A Delsarte–Yudin test of the axes through an eigenspace embedding of the block graph of a Steiner system S(2, 3, 13) as a ground state of 1/r on ℝP¹²

N = 26 undirected axes in ℝ¹³ act as classical particles. Two at an angle θ have the distance r = sin θ. The energy E sums 1/r over all 325 pairs, and E₀ is its minimum. The candidate is the axes through the vertices of the block graph of a Steiner system S(2, 3, 13), which is distance-regular with intersection array {15, 6; 1, 9}, projected on the eigenspace −3 of its adjacency matrix and normalized.

Bounds are rounded outwards (lower ones down, upper ones up).

A vertex has 15, 10 others at graph distances 1, 2. The eigenvalue equation for the inner products t_i at distance i reads 15t₁ = −3, 1 + 8t₁ + 6t₂ = −3t₁, so they are −1/5, 1/5. Their squares sum to 2 over all vertices, which confirms the dimension 26/2 = 13. For axes these inner products are squared.

With t = cos²θ, a pair has f(t) = 1/(1 − t)^(1/2). The zonal polynomials of ℝP¹² are P₁ = (13t − 1)/12, P₂ = (85t² − 30t + 1)/56, P₃ = (2261t³ − 1615t² + 255t − 5)/896, … Decimals are calculated from unrounded values, and then rounded.
t | partners n | f | P₁ | P₂ | P₃
1/25 | 25 | 1.02062073 | −1/25 | −1/875 | 337/109375
So E/N = ½ Σ n f = 12.7577591. The candidate's structure factors S_k = 1 + Σ n P_k are S₁ = 0, S₂ = 34/35, S₃ = 4712/4375, so it's a 1-design. Any configuration's S_k are sums of squares, and for h = Σ c_k P_k,
2E/N = 26c₀ − h(1) + Σ n (f − h) + Σ_(k≥1) c_k S_k.
A bound needs h ≤ f and c₁, c₂, … ≥ 0.

Equality needs h to touch f at the candidate's value of t, tangentially. That takes degree 1, which the design's strength covers. At t = 1/25, f = 1.02062073 and f′ = 0.531573295, so the tangent is h = 1.04024805 + 0.490683041 P₁. The slack f − h = (t − 1/25)² f⁽²⁾(ξ)/2 is nonnegative, like every derivative of f.

Hence E₀/N ≥ (26c₀ − h(1))/2 ≈ (26 × 1.04024805 − 1.53093109)/2. Both slack sums vanish exactly on the candidate, so it is a ground state, and 12.757759 ≤ E₀/N ≤ 12.757760. Newton's products have no negative coefficient on P₁, P₂, …, so the proof works for every f with nonnegative derivatives: the candidate is universally optimal in Cohn and Kumar's sense.